Ising model on the stretched diamond lattice, with J₁, J₂ and J₄

The infinite stretched diamond lattice has sites (0,0,0), (1,1,1), repeated with periods (2,2,0), (2,−2,0) and (2,0,2), with metric R² = x² + y² + 3z². Each site has a spin σ = ±1, and H = Σ J σᵢσⱼ, counting each pair once, with couplings labelled by symmetry class.

class | R² | example | pairs per site
1 | 5 | (0,0,0) to (1,1,1) | 2
2 | 8 | (0,0,0) to (2,2,0) | 2
4 | 16 | (0,0,0) to (2,0,2), Δz = ±2 | 4

Bound the ground-state energy per site, E₀, for (J₁, J₂, J₄) = (3, 2, 1), (5, 2, 1), (−6, 2, 1) and (3, 2, −1).

With spatial averages C = ⟨σᵢσⱼ⟩, the energy per site is E = 2J₁C₁ + 2J₂C₂ + 4J₄C₄. An inequality that holds in every state of a small cluster can be averaged over all the cluster's symmetry images. That makes it a linear constraint on these moments in any configuration, periodic or not. Below, a, b, c, … are the values on a cluster's sites, in order, and brackets give the classes of their pairs. Each step adds a constraint that the last optimum violates, and minimizes E again. The steps were picked from a wider search, with the final certificate known.

For (3, 2, 1), E = 6C₁ + 4C₂ + 4C₄. Term by term, E ≥ −14 at the moments (C₁, C₂, C₄) = (−1, −1, −1).
On the triangle a (0,0,0), b (1,1,1), c (2,0,2) [ab, bc in class 1; ac in 4], ⟨(a+b+c)²⟩ = 3 + 4C₁ + 2C₄ ≥ 1, as the sum is odd, so L₁ = 1 + 2C₁ + C₄ ≥ 0. It was −2 at the last optimum; now linear programming gives E ≥ −8 at (0, −1, −1).
On the triangle a (2,−2,0), b (0,0,0), c (2,0,2) [ab in 2; ac, bc in 4], (a+b+c)² ≥ 1 gives L₂ = 1 + C₂ + 2C₄ ≥ 0. It was −2; now E ≥ −7 at (−1/2, −1, 0).
On (0,0,0), (2,2,0), (1,1,1) [ac, bc in 1; ab in 2], (a+b+c)² ≥ 1 gives L₃ = 1 + 2C₁ + C₂ ≥ 0. It was −1; now E ≥ −14/3 at (−1/3, −1/3, −1/3).
On a (0,0,0), b (2,2,0), c (1,1,1), d (2,0,2), e (0,2,2) [ac, bc, cd, ce in 1; ab, de in 2; ad, ae, bd, be in 4], ⟨(a+b+c+d+e)²⟩ = 5 + 8C₁ + 4C₂ + 8C₄ ≥ 1, so L₄ = 1 + 2C₁ + C₂ + 2C₄ ≥ 0. It was −2/3; now E ≥ −4 at (0, −1, 0).
The certificate is E + 4 = L₃ + 2L₄ + (1 + C₂), in which no term is negative. From above, a search of periodic cells suggests σ = −1 only where y ≡ 0, 1 mod 4 (4-site cell). Per cell 4 of 8, 8 of 8 and 8 of 16 pairs are antiparallel, which matches the optimum, so E₀ = −4.
Relative to the ordering energy (a uniformly random configuration’s energy minus this one’s), 4, the gap went 250%, 100%, 75%, 17%, 0, and dropping one constraint reopens it to 50% (L₃) or 17% (L₄). For general couplings the multipliers are J₁ − 2J₄ on L₃, 2J₄ on L₄ and 2J₂ − J₁ on (1 + C₂). Varying J₂ alone, the proof holds for J₂ ≥ 3/2. Below 3/2 the structure is beaten by σ = −1 only where x + y − z ≡ 0, 5 mod 8 (4-site cell), with moments (−1/2, 0, 0).

For (5, 2, 1), E = 10C₁ + 4C₂ + 4C₄. With L₁ to L₄, E ≥ −5 at (−1/2, 0, 0).
The certificate is E + 5 = L₁ + (5/2)L₃ + (3/2)L₄. Take σ = −1 only where x + y − z ≡ 0, 5 mod 8 (4-site cell). Per cell 6 of 8, 4 of 8 and 8 of 16 pairs are antiparallel, which matches the optimum, so E₀ = −5.
Relative to the ordering energy, 5, dropping one constraint reopens the gap to 20% (L₁), 100% (L₃) or 20% (L₄). The simpler choice of σ = −1 only where x ≡ 0 mod 2 (2-site cell) has moments (−1, 1, 1), so the certificate's nonzero term is L₄ = 2, and it lies (3/2)·2 = 3 above the lower bound.

For (−6, 2, 1), E = −12C₁ + 4C₂ + 4C₄. With L₁ to L₄, E ≥ −16 at (1, −1, 0).
On the sites of L₁, (a−b+c)² ≥ 1 gives L₅ = 1 − 2C₁ + C₄ ≥ 0. It was −1; now E ≥ −12 at (1, −1, 1).
On the sites of L₃, (a+b−c)² ≥ 1 gives L₆ = 1 − 2C₁ + C₂ ≥ 0. It was −2; now E ≥ −20/3 at (1/3, −1/3, −1/3).
On the sites of L₄, ⟨(a+b−c+d+e)²⟩ = 5 − 8C₁ + 4C₂ + 8C₄ ≥ 1, so L₇ = 1 − 2C₁ + C₂ + 2C₄ ≥ 0. It was −2/3; now E ≥ −6 at (1/2, 0, 0).
The certificate is E + 6 = 2L₅ + 3L₆ + L₇. Take σ = −1 only where x + y − z ≡ 0, 1 mod 8 (4-site cell). Per cell 2 of 8, 4 of 8 and 8 of 16 pairs are antiparallel, which matches the optimum, so E₀ = −6.
Relative to the ordering energy, 6, the gap went 167%, 100%, 11%, 0, and dropping one constraint reopens it to 33% (L₅), 100% (L₆) or 11% (L₇). As C₄ = −(1/2)L₆ + (1/2)L₇, any configuration within ε of E₀ has −(1/6)ε ≤ C₄ ≤ (1/2)ε.

For (3, 2, −1), E = 6C₁ + 4C₂ − 4C₄. With L₁ to L₇, E ≥ −8 at (0, −1, 1).
On the sites of L₂, (a+b−c)² ≥ 1 gives L₈ = 1 + C₂ − 2C₄ ≥ 0. It was −2; now E ≥ −6 at (−1, 1, 1).
The certificate is E + 6 = 3L₃ + L₈ + 2(1 − C₄). Take σ = −1 only where x ≡ 0 mod 2 (2-site cell). Per cell 4 of 4, 0 of 4 and 0 of 8 pairs are antiparallel, which matches the optimum, so E₀ = −6.
Relative to the ordering energy, 6, the gap went 33%, 0, and dropping one constraint reopens it to 11% (L₃) or 33% (L₈). For general couplings the multipliers are J₁ on L₃, 2J₂ − J₁ on L₈ and 2J₁ − 4J₂ − 4J₄ on (1 − C₄). Varying J₄ alone, the proof holds for J₄ ≤ −1/2. Above −1/2 the structure is beaten by σ = −1 only where y ≡ 0, 1 mod 4 (4-site cell), with moments (0, −1, 0).

The searches whose results were kept took 0.8 s.